Testing second-order perturbation theory for a linear rotor in an axial field

(a) A linear rotor has H = L² + V with V = 6 cos θ − 3 cos³θ, in units of its rotational constant. E₀ is its lowest energy. Let C be the energy through second order in P = V. First order is too high and the second-order term is negative, which suggests E₀ ≥ C. Prove or refute this.
(b) As in (a), with V = 6 cos θ − 4 cos³θ.

Bounds are rounded outwards (lower ones down, upper ones up), and in the proof C is rounded towards E₀. Gaps and percentages come from the rounded numbers as printed.

(a) The ground state has no node, so work among functions of θ alone. Here ∇²ψ = ψ″ + ψ′ cot θ, with weight sin θ. With c = cos θ ∈ [−1, 1], V = 6c − 3c³.

Without P = 6c − 3c³ the state is φ = 1, at energy 0. Averaging over the normalized measure, ⟨cⁿ⁺²⟩/⟨cⁿ⟩ = (n + 1)/(n + 3) and odd moments vanish, so ⟨c²⟩ = 1/3, ⟨c⁴⟩ = 1/5 and ⟨c⁶⟩ = 1/7. Then the first order is ⟨−3c³ + 6c⟩ = 0. The correction gφ solves −∇²g = 3c³ − 6c, and matching powers gives g = c³/4 − 9c/4. The second order is
  ⟨gP⟩ = ⟨−3c⁶/4 + 33c⁴/4 − 27c²/2⟩ = −3/28 + 33/20 − 9/2 = −207/70
so C = −207/70 < −2.95.

For real W(θ), integrating ‖ψ′ + Wψ‖² by parts gives H = A†A + U, with A = d/dθ + W and U = V + div W − W², where div W = W′ + W cot θ. As A†A ≥ 0, E₀ ≥ inf U, and a number lies under U if the difference can be written with no negative term. With W = a sin θ, U = −3c³ + a²c² + (2a + 6)c − a², and inf U is largest near a = −0.916. For W = −sin θ,
  div W = −2c and W² = 1 − c²
  U = −3c³ + c² + 4c − 1
  U + 29/12 = −3c³ + c² + 4c + 17/12 = (c + 7/12)²(61/16 − 3c) + (11/16)(c + 5/12)² ≥ 0
so E₀ ≥ −29/12 > −2.42. That exceeds C, so the claim is true here.

Upper bound. The mean energy of any trial state is at least E₀. Take ψ = 1 − c, so that ψ′ = sin θ. Averaging over the normalized measure, ⟨cⁿ⁺²⟩/⟨cⁿ⟩ = (n + 1)/(n + 3) and odd moments vanish, so ⟨c²⟩ = 1/3 and ⟨c⁴⟩ = 1/5. Then
  norm = ⟨c² − 2c + 1⟩ = 1/3 + 1 = 4/3
  kinetic = ⟨−c² + 1⟩ = −1/3 + 1 = 2/3
  potential = ⟨−3c⁵ + 6c⁴ + 3c³ − 12c² + 6c⟩ = 6/5 − 4 = −14/5
and E₀ ≤ (2/3 − 14/5)/(4/3) = −8/5 = −1.6.

A more flexible state does better. Take ψ = 1 − 3c/2 + 3c²/4, so that ψ′ = (3/2 − 3c/2) sin θ. With ⟨c⁶⟩ = 1/7 as well,
  norm = ⟨9c⁴/16 − 9c³/4 + 15c²/4 − 3c + 1⟩ = 9/80 + 5/4 + 1 = 189/80
  kinetic = ⟨−9c⁴/4 + 9c³/2 − 9c/2 + 9/4⟩ = −9/20 + 9/4 = 9/5
  potential = ⟨−27c⁷/16 + 27c⁶/4 − 63c⁵/8 − 9c⁴/2 + 39c³/2 − 18c² + 6c⟩ = 27/28 − 9/10 − 6 = −831/140
and E₀ ≤ (9/5 − 831/140)/(189/80) = −772/441 < −1.75.

So −2.42 ≤ E₀ ≤ −1.75, a gap of 44% of the zero-point energy (1.51). Numerically (uncertified) E₀ ≈ −1.759. On the same scale the lower bound misses it by 44%, and the upper bounds −1.60 and −1.75 by 11% and 0.60%. C ≈ −2.957 lies below the numerical E₀ by 79% of that scale.

(b) With c = cos θ ∈ [−1, 1], V = 6c − 4c³.

Without P = 6c − 4c³ the state is φ = 1, at energy 0. Averaging over the normalized measure, ⟨cⁿ⁺²⟩/⟨cⁿ⟩ = (n + 1)/(n + 3) and odd moments vanish, so ⟨c²⟩ = 1/3, ⟨c⁴⟩ = 1/5 and ⟨c⁶⟩ = 1/7. Then the first order is ⟨−4c³ + 6c⟩ = 0. The correction gφ solves −∇²g = 4c³ − 6c, and matching powers gives g = c³/3 − 2c. The second order is
  ⟨gP⟩ = ⟨−4c⁶/3 + 10c⁴ − 12c²⟩ = −4/21 + 2 − 4 = −46/21
so C = −46/21 < −2.190.

With W = (bc² + a) sin θ, U = b²c⁶ + (2ab − b²)c⁴ + (4b − 4)c³ + (a² − 2ab)c² + (2a − 2b + 6)c − a², and inf U is largest near a = −1.09 and b = 0.869. For W = (3c²/4 − 1) sin θ,
  div W = 3c³ − 7c/2 and W² = −9c⁶/16 + 33c⁴/16 − 5c²/2 + 1
  U = 9c⁶/16 − 33c⁴/16 − c³ + 5c²/2 + 5c/2 − 1
  U + 49/30 = (c + 2/3)²[(9/16)(c² − 2c/3 − 17/12)² + (1/32)(c + 1/3)² + 5/768] + (1/2)(c + 1/2)² + 7/3240 ≥ 0
so E₀ ≥ −49/30 > −1.634. That exceeds C, so the claim is true here.

Upper bound. Take ψ = 1 − c, so that ψ′ = sin θ. Averaging over the normalized measure, ⟨cⁿ⁺²⟩/⟨cⁿ⟩ = (n + 1)/(n + 3) and odd moments vanish, so ⟨c²⟩ = 1/3 and ⟨c⁴⟩ = 1/5. Then
  norm = ⟨c² − 2c + 1⟩ = 1/3 + 1 = 4/3
  kinetic = ⟨−c² + 1⟩ = −1/3 + 1 = 2/3
  potential = ⟨−4c⁵ + 8c⁴ + 2c³ − 12c² + 6c⟩ = 8/5 − 4 = −12/5
and E₀ ≤ (2/3 − 12/5)/(4/3) = −13/10 = −1.3.

A more flexible state does better. Take ψ = 1 − 5c/4 + c²/2, so that ψ′ = (5/4 − c) sin θ. With ⟨c⁶⟩ = 1/7 as well,
  norm = ⟨c⁴/4 − 5c³/4 + 41c²/16 − 5c/2 + 1⟩ = 1/20 + 41/48 + 1 = 457/240
  kinetic = ⟨−c⁴ + 5c³/2 − 9c²/16 − 5c/2 + 25/16⟩ = −1/5 − 3/16 + 25/16 = 47/40
  potential = ⟨−c⁷ + 5c⁶ − 35c⁵/4 + 5c⁴/2 + 91c³/8 − 15c² + 6c⟩ = 5/7 + 1/2 − 5 = −53/14
and E₀ ≤ (47/40 − 53/14)/(457/240) = −4386/3199 < −1.371.

So −1.634 ≤ E₀ ≤ −1.371, a gap of 18% of the zero-point energy (1.44). Numerically (uncertified) E₀ ≈ −1.3918. On the same scale the lower bound misses it by 17%, and the upper bounds −1.300 and −1.371 by 6.4% and 1.4%. C ≈ −2.1905 lies below the numerical E₀ by 55% of that scale.